The saturation field of the spin-(1, ½, 1) Heisenberg trimerized chain

Each cell n ∈ ℤ has spins aₙ, bₙ and cₙ of lengths 1, ½ and 1 (ħ = 1), and

H = H₀ − h Sᶻ_total, with H₀ = Σₙ [aₙ·bₙ + bₙ·cₙ + 1.5 cₙ·aₙ₊₁].

Bracket h_sat, the least h at which the polarized state is a ground state.

Upper bounds are rounded up, after adding a tiny safety margin.

The polarized state has ⟨H₀⟩ = 2 × 1/2 + 1.5 × 1 = 2.5 per cell. A magnon (one spin lowered by a step) of momentum k costs an eigenvalue of h + T, where the Hermitian matrix T has

T_aa = −2, T_bb = −2, T_cc = −2, T_ab = 0.5√2, T_ac = 1.5 e^(−ik), T_bc = 0.5√2.

With u = cos k, det(h + T) = h³ − 6h² + 8.75h + 1.5u − 1.5. This is h(h − 2.5)(h − 3.5) at k = 0 and (h − 4)(h − 1.5)(h − 0.5) at k = π. Over all k, the largest root in h occurs at k = π. Below it a magnon lowers the energy, so h_sat ≥ h₁ = 4, where det(h + T) = 1.5(u + 1).

For each spin let ν = s − Sᶻ and β = S⁺/√(2s). Then, summing the quadratic form over sites, H = const + β†(h + T)β + V, with

V = Σₙ [ν(aₙ)ν(bₙ) + ν(bₙ)ν(cₙ) + 1.5 ν(cₙ)ν(aₙ₊₁) + (h − 2) ν(aₙ)(ν(aₙ) − 1)/2 + (h − 2) ν(cₙ)(ν(cₙ) − 1)/2].

At h = 4, with |A|² = A†A, β†(h + T)β = Σₙ [(1/4) |a⁺ₙ + 2b⁺ₙ|² + (1/4) |2b⁺ₙ + c⁺ₙ|² + (3/4) |c⁺ₙ + a⁺ₙ₊₁|²]. Every part is nonnegative at h₁, so h_sat = h₁ exactly.

For comparison, H is the sum of the translates of

K = a₂·b₂ + b₁·c₁ + (3/2) c₁·a₂ − h[aᶻ₂ + (1/2) (bᶻ₁ + bᶻ₂) + cᶻ₁],

whose polarized state lies below all its states with 1, 2, 3 and 4 magnons beyond h ≈ 4.00000, 3.403, 2.780 and 1.921 respectively (no larger number needs more than the highest of these), so h_sat ≤ 4.00001.

With coupling g on cₙ·aₙ₊₁, the cluster b₁…a₃ confirms each h₁ as h_sat to 0.00001:

g | h₁ | reached at
−1.5 | 2.5 | k = 0
0.375 | (13 + √73)/8 ≈ 2.6930 | k = π
0.75 | 3 | k = π
2.25 | (7 + √13)/2 ≈ 5.3028 | k = π
3 | (17 + √97)/4 ≈ 6.7122 | k = π
4.5 | (23 + √241)/4 ≈ 9.6310 | k = π